Antiferromagnetic spin-1 bosons on the hexagonal diamond lattice at filling 1/2

Each site of the infinite hexagonal diamond lattice (puckered honeycomb layers, joined by axial bonds) holds any number of spin-1 bosons, with Cartesian components a, b, c, total number n and total spin S. A site has 3 layer bonds and 1 axial bond.
H = −Σ_layer K_ij − 2 Σ_axial K_ij + Σ u_i, with K_ij = a_i†a_j + b_i†b_j + c_i†c_j + h.c. and u = 2n(n − 1) + 0.2(S² − 2n).
Bound e, the lowest energy per site at mean density ⟨n⟩ = 1/2.

Bounds and percentage ranges are rounded outwards (lower ends down, upper ends up). Gaps and other percentages come from the printed numbers.

Anderson's bound writes H as a sum of overlapping cluster Hamiltonians h, each at least its lowest level. A chemical potential handles the density: replacing u by v = u + 4n shifts e by 2. Each h conserves N = Σ n, so small N can be diagonalized (levels at or near the minimum are rounded down, to certified floors). For the tail of large N, h is bounded by a sum of one-site floors, since ±K_ij ≤ n_i + n_j, and S² ≥ 0 gives u ≥ −2.4n + 2n².
A layer bond has h = −K₁₂ + 0.2(v₁ + v₂). For N = 0…2 the lowest levels are 0, −0.2001, −0.105. For whole n the floor is 0.4n² − 0.68n ≥ 0.6n − 0.96 on each end, so h ≥ 0.6N − 1.92, which is at least −0.12 from N = 3 on.
An axial bond has 2 times the h of a layer bond.
So e ≥ −2 + 3/2 × (−0.2001) + 1/2 × (−0.4002) ≥ −2.501.

Trial states bound e from above. The best Gutzwiller product of one-site states that was found has probabilities P(0), P(1), … ≈ 0.567, 0.369, 0.060, 0.004, <0.001, … with a condensate amplitude of 0.69. From its unrounded amplitudes, on-site energy 0.283 and hopping −2.411 give e ≤ −2.128. Products of clusters of 2 sites, holding all the axial bonds, give −2.140.

In the table, a cluster's bonds first have equal weights within a class, each with its share of its ends. Then each u, n and bond gets its own weight. The chemical potential is optimized for every entry. Sectors up to the listed N (lower for a row's smaller clusters) are certified one by one, on symmetric states, which hold the lowest level by Perron–Frobenius. A star is all the bonds at one site. Gaps from the reweighted bounds to −2.140 are relative to T = 2.41, the size of the hopping energy in the cluster product.
clusters | sites | N ≤ | states in the largest sector | e ≥ (equal) | e ≥ (reweighted) | gap | seconds
bonds | 2, 2 | 11 | 2184 | −2.501 | −2.501 | 15% | 0.5
pairs of adjacent bonds of one class + axial bonds | 3, 2 | 5 | 678 | −2.410 | −2.364 | 9.3% | 0.2
stars | 5 | 9 | 164004 | −2.275 | −2.272 | 5.5% | 47

Once averaged over the lattice's symmetries, a state has the same ⟨n⟩, ⟨u⟩ and ⟨K⟩ throughout each class, and reweighting exploits that. The optimum of the equally weighted stars has these uncertified averages:
part | averages | its best share of the class's u or K
α: 1 site of degree 4 | ⟨n⟩ = 0.52, ⟨u⟩ = 0.195 | 0.55
β: 3 sites of degree 1 | ⟨n⟩ = 0.46, ⟨u⟩ = 0.150 | 0.29
γ: 1 site of degree 1 | ⟨n⟩ = 0.52, ⟨u⟩ = 0.176 | 0.16
3 layer bonds α–β | ⟨K⟩ = 0.96 | 1.00
1 axial bond α–γ | ⟨K⟩ = 1.02 | 1.00
After reweighting, ⟨u⟩ = 0.181 on sites, ⟨K⟩ = 0.98 on layer bonds and ⟨K⟩ = 0.99 on axial bonds. Leaving the weights of n or of u unoptimized gives −2.273 or −2.273. With all weights free, also making equivalent sites agree on every P(n) up to n = 4 adds nothing visible. At the reweighted optimum (−2.272) the 5-site cluster has N = 2 and 3 with weights 0.50 and 0.50, and P(n) ≈ 0.550, 0.400, 0.049, 0.001, <0.001, … on a site of degree 4, against 0.564, 0.375, 0.058, 0.003, <0.001, … in the cluster product. Thus −2.272 ≤ e ≤ −2.140, and the Gutzwiller bound is too high by 0.49% to 6.0% of T.

With the hopping scaled by s, using reweighted pairs of adjacent bonds of one class + axial bonds:
s | e ≥ | Gutzwiller e ≤
1/4 | −0.551 | −0.411
1/2 | −1.142 | −0.949
3/4 | −1.750 | −1.530
5/4 | −2.982 | −2.734
3/2 | −3.602 | −3.345
2 | −4.845 | −4.576
As e is concave in s, the true hopping energy at s = 1 is at least (−4.845 + 2.14)/1 = −2.705 and at most (−2.14 + 0.551)/0.75 < −2.118.